Model of an ion on a combination sideband and a blue sideband: lowest level of a sector

A doublet (σz = ±1, σ₊ = σ₋† = |↑⟩⟨↓|) couples to untruncated oscillators a and b. In units of a's quantum,
H = a†a + b†b + σz + 0.1(abσ₊ + a†b†σ₋) + 1.5(a†σ₊ + aσ₋).
Enclose the lowest energy E among the states that H connects to |0,0,↓⟩ (no quanta in a, none in b).

Bounds are rounded outwards (lower ones down, upper ones up). Gaps, misses and percentage errors come from the printed numbers.

abσ₊ annihilates |0,0,↓⟩, and a†σ₊ and a†b†σ₋ alternately generate |0,0,↓⟩, |1,0,↑⟩, |2,1,↓⟩, |3,1,↑⟩, |4,2,↓⟩, …. In this chain d(n) = ⟨n|H|n⟩ and β(n) = ⟨n−1|H|n⟩², counting sites from 0.
|2j,j,↓⟩: d(2j) = 2j + j − 1 = 3j − 1, β(2j) = 0.01j(2j).
|2j+1,j,↑⟩: d(2j+1) = (2j+1) + j + 1 = 3j + 2, β(2j+1) = 2.25(2j+1).
Thus d = −1, 2, 2, 5, 5, 8, 8, 11, … and β = 0, 2.25, 0.02, 6.75, 0.08, 11.25, 0.18, 15.75, ….

For any weight q > 0, a link can lower the energy by at most qψ(n)² + (β/q)ψ(n−1)², by a completed square. So H ≥ diag R, with R(n) = d(n) − q(n) − β(n+1)/q(n+1) and q(0) = 0. The weights q(2j) = 1.25(2j) and q(2j+1) = 1.25(2j+1) give
R(2j) = 3j − 1 − 1.25(2j) − 1.8 = 0.5j − 2.8,
R(2j+1) = 3j + 2 − 1.25(2j+1) − 0.008(j+1) = 0.492j + 0.742.
So R = −2.8, 0.742, −2.3, 1.234, −1.8, … and E ≥ R(0) = −2.8.

Now keep sites 0 to 3 exact. For the tail, q(2j) = 0.8(2j) and q(2j+1) = 1.25(2j+1) give
R(2j) = 3j − 1 − 0.8(2j) − 1.8 = 1.4j − 2.8,
R(2j+1) = 3j + 2 − 1.25(2j+1) − 0.0125(j+1) = 0.4875j + 0.7375.
Beyond site 3, R(n) ≥ R(4) = 0 ≥ x = −1.624, so there the pivots of H − x, eliminated inwards by p(n) = d(n) − x − β(n+1)/p(n+1), are at least q(n). From q(4) = 3.2, rounding down:
p(3): 6.624 − 0.08/3.2 → 6.599
p(2): 3.624 − 6.75/6.599 → 2.601
p(1): 3.624 − 0.02/2.601 → 3.616
p(0): 0.624 − 2.25/3.616 → 0.001
All are positive, so E ≥ −1.624. The state ψ = (50, −21, 1) has Σψ² = 2942 and Σdψ² = −2500 + 882 + 2 = −1616, and the links subtract 2(1050√2.25 + 21√0.02) ≥ 3155.9, so ⟨H⟩ ≤ (−1616 − 3155.9)/2942 ≤ −1.621.

The coupling lowers the level by S = d(0) − E ≈ 0.622. Each row is a separate certificate, whose pivots keep more digits than the worked ones.
last site kept | lower (pivots) | upper (chain cut there) | gap/S | time
1 | −1.6232 | −1.6213 | 0.0031 | 5 ms
2 | −1.62294 | −1.62212 | 0.0013 | 3 ms
3 | −1.6224489 | −1.6224472 | 2.7e-6 | 6 ms
4 | −1.62244833 | −1.62244802 | 5.0e-7 | 5 ms
5 | −1.6224482006 | −1.6224481997 | 1.4e-9 | 3 ms

The bound −2.8 misses by 189% of S, of which 44% is ⟨R⟩ − R(0) and 56% the dropped squares. Uncertified, ⟨a†a⟩ ≈ 0.148, ⟨b†b⟩ ≈ 5.02e-4 and ⟨σz⟩ ≈ −0.706.

Second-order perturbation theory about site 0 gives −1 − 2.25/3 ≈ −1.750, which is too low by 21% of S. Fourth order adds (2.25/3²)(2.25/3 − 0.02/3) ≈ 0.186, and the sum, −1.564, is too high by 9.4% of S.

With the couplings scaled by λ, new round weights, and the miss and S taken from each row's upper bound:
λ | bound from the least R | E | its miss/S
0.25 | −1.1125 | [−1.0462, −1.0461] | 144%
0.5 | −1.450 | [−1.178, −1.177] | 154%
1.5 | −5.05 | [−2.21, −2.20] | 238%
2 | −8.20 | [−2.87, −2.86] | 287%
3 | −17.20 | [−4.73, −4.72] | 335%